The hyperfine ground state of a vacancy with 12 nuclei

A spin 1, S₁, has H = Σ A S₁·I (model values, MHz) with 3 × ¹¹B (I = 3/2, A = 15), 3 × ¹⁴N (I = 1, A = 2), 3 × ¹⁴N (I = 1, A = −5) and 3 × ¹¹B (I = 3/2, A = −40). Bound the lowest energy E₀.

Bounds are rounded outwards (lower ones down, upper ones up), term by term in the sums for δ. Errors come from the printed bounds.

E₀ is at least the sum of the minima of H's parts, and for spins a ≤ b a dot product lies between −a(b+1) and ab. Nucleus by nucleus, E₀ ≥ −3×15×1×(3/2 + 1) − 3×2×1×(1 + 1) − 3×5×1×1 − 3×40×1×(3/2) = −319.5.

Call the groups' total spins S₂ to S₅. A star of bonds has no sign problem, so by Perron–Frobenius the ground state has each at its largest size, K = 3×3/2 = 9/2 for S₂, 3×1 = 3 for S₃, 3×1 = 3 for S₄ and 3×3/2 = 9/2 for S₅. Lieb–Mattis gives its total spin, S = |9/2 + 3 − 3 − 9/2 − 1| = 1. The collinear state gives E₀ ≤ −1×(15×9/2 + 2×3 + 5×3 + 40×9/2) = −268.5, and group by group E₀ ≥ −15×1×(9/2 + 1) − 2×1×(3 + 1) − 5×1×3 − 40×1×(9/2) = −285.5.

Slice the couplings into nested layers, each with one coupling to a sum of spins S(…):
  13 S₁·S₂ ≥ −13×1×(9/2 + 1) = −71.5
  2 S₁·S(2,3) ≥ −2×1×(15/2 + 1) = −17
  −5 S₁·S₄ ≥ −5×1×3 = −15
  −40 S₁·S₅ ≥ −40×1×(9/2) = −180
So E₀ ≥ −283.5.

The negative couplings give at least −195, and the positive ones can be treated better. Split S₁ into 2 spins 1/2, and minimize each alone. For spin 1/2 and A > 0 the ground state has every group up and the central spin down, mixed with single flip-flops. Its energy is −ΣAK/2 − δ, where the secular equation reads δ = Σ A²K/(2ΣAK + 2δ − A). Here 2ΣAK = 147 and A²K = 15²×9/2 = 1012.5, 2²×3 = 12. The right side falls with δ, so upper and lower bounds alternate, starting from half the largest A:
  δ ≤ 7.5 gives δ ≥ 1012.5/147 + 12/160 ≥ 6.887 + 0.075 = 6.962
  δ ≥ 6.962 gives δ ≤ 1012.5/145.924 + 12/158.924 ≤ 6.939 + 0.076 = 7.015
So E₀ ≥ −195 − 2×(147/4 + 7.015) = −282.53.

From above, couple spins of sizes a and b to c (a ⊗ b → c), step by step. In a coupled state Sᵢ acts as gᵢS(X) (projection theorem), with g = 1 at first. Joining X to Y adds the energy G times the product S(X)·S(Y), where G = Σ A gᵢgⱼ over the bonds between them:
  Align S(1,4,5) to 17/2: g = 2/17 for spin 1, 6/17 for spin 3 and 9/17 for spin 9/2, inner bonds −5×3 − 40×4.5 = −195.
  Align S(2,3) to 15/2: g = 2/5 for spin 3 and 3/5 for spin 9/2.
  S(1,4,5) with S(2,3), 17/2 ⊗ 15/2 → 1: product (2 − 80.75 − 63.75)/2 = −71.25, G = 15×(2/17)×(3/5) + 2×(2/17)×(2/5) = 98/85, energy −2793/34.
So E₀ ≤ −195 − 2793/34 = −9423/34, with S = 1.

Diagonalizing 1101 states certifies −279.16 ≤ E₀ ≤ −279.15 MHz. Measured from the upper end, and relative to the 10.65 that it gains below the collinear state, the errors are 379% for nuclei, 60% for groups, 41% for layers, 32% for δ and 19% for the coupled state. At total Sᶻ = 1, ⟨Sᶻ⟩ ≈ 0.495 for S₁, −2.157 for S₂, −1.495 for S₃, 1.827 for S₄ and 2.330 for S₅.